Stark shift of methanesulfonyl fluoride at 50 kV/cm

Treat methanesulfonyl fluoride (SMILES CS(=O)(=O)F) as a rigid rotor with principal axes a, b and c, ignoring nuclear spin. Its calculated dipole (B3LYP/def2-SVPD) is 4.08 D along the a axis. With no angular momentum about the field, a state is a function of the field's direction n = (x, y, z) in the frame (a, b, c). In GHz, with its rounded rotational constants, a coupling of 0.5034 per D·kV/cm and L = −i n×∇ on the unit sphere,

H = 4.62 L_x² + 4.453 L_y² + 4.349 L_z² − 103x.

Bound its lowest eigenvalue E, and how well 50 kV/cm orients the dipole. All claims are about this model, not about experiment.

Bounds, including derived ones and any figure marked "at least", are rounded outwards (lower ones down, upper ones up). Gaps and percentages come from the printed bounds.

The field term alone gives E ≥ −103. To use the kinetic energy, take Barta's bound E ≥ min Hψ/ψ with ψ = exp(k·n). The linear part of this local energy is (8.802k_x − 103)x, when k_y = k_z = 0, and the rest is −4.62(n×k)_x² − 4.453(n×k)_y² − 4.349(n×k)_z². Cancelling the linear part, with k ≈ (11.7, 0, 0), proves E ≥ −610, worse than before. The better choice k = (3.14, 0, 0) has

Hψ/ψ ≈ −75.362x − 42.879y² − 43.905z².

Add 43.91(x² + y² + z² − 1), which is zero, and complete the squares:

43.91(x − 0.8581)² + 1.031y² + 0.005201z² − 76.245.

Done in exact fractions, this gives E ≥ −76.25.

From above, k = (3.4, 0, 0) has |⟨n⟩| = coth 2|k| − 1/(2|k|) = 0.8529437, with |k| = 3.400000, and energy (0.8529437/3.400000)(4.401·3.4² − 103·3.4). Hence E ≤ −75.090.

For a convergent ladder, keep the spherical harmonics up to J, and within the rest replace the field term by its minimum, −103. That lowers H and leaves only shell J + 1 coupled; higher shells lie above 4.349(J + 2)(J + 3) − 103. At J = 0 the coupled levels solve E = −103²/[3(−94.2 − E)], the rest of shell 1 lies at −94.0 and −93.9, and the bound is the least of all these.

J | lower | Ritz (upper) | gap/|E| | time
0 | −123 | 0 | 164% | 6 ms
1 | −110 | −55 | 73% | 5 ms
2 | −90 | −70 | 27% | 6 ms
3 | −76.9 | −74.3 | 3.5% | 6 ms
4 | −75.22 | −75.06 | 0.21% | 8 ms
5 | −75.1392 | −75.1323 | 0.0092% | 8 ms
6 | −75.13647 | −75.13626 | 0.00028% | 10 ms
7 | −75.136405 | −75.136399 | 8.0×10⁻⁶% | 20 ms

So the exponentials miss E by 1.5% from below and 0.062% from above, and the ladder passes them at J = 4 and J = 5. Second-order perturbation theory, −(103²/8.802)/3 = −402, is too low by at least 320. Harmonic libration about the field, with quanta 29.93 and 30.29, gives half their sum less 103, or −72.89, too high by at least 2.2.

E is concave in the field, and its slope against the relative field is −103⟨cos⟩, for the angle between dipole and field. At 49.5 and 50.5 kV/cm it is at least −74.2576 and −76.01598, against at most −75.13639 midway. So (−74.2576 + 75.13639)/0.01 ≤ 103⟨cos⟩ ≤ (−75.13639 + 76.01598)/0.01, and for methanesulfonyl fluoride ⟨cos⟩ lies in [0.85319, 0.85398]. The next eigenvalue of this H, 8.802 above E without a field, lies in [−44.86193, −44.86186] by the last row's matrices, which is 30.2744 to 30.2746 above it.

Gaps and ratios use the printed bounds unless stated. Intermediate decimals and uncertified values are each rounded from full precision. The comparisons with E use the table's best bounds, which are tighter than the worked exponentials'.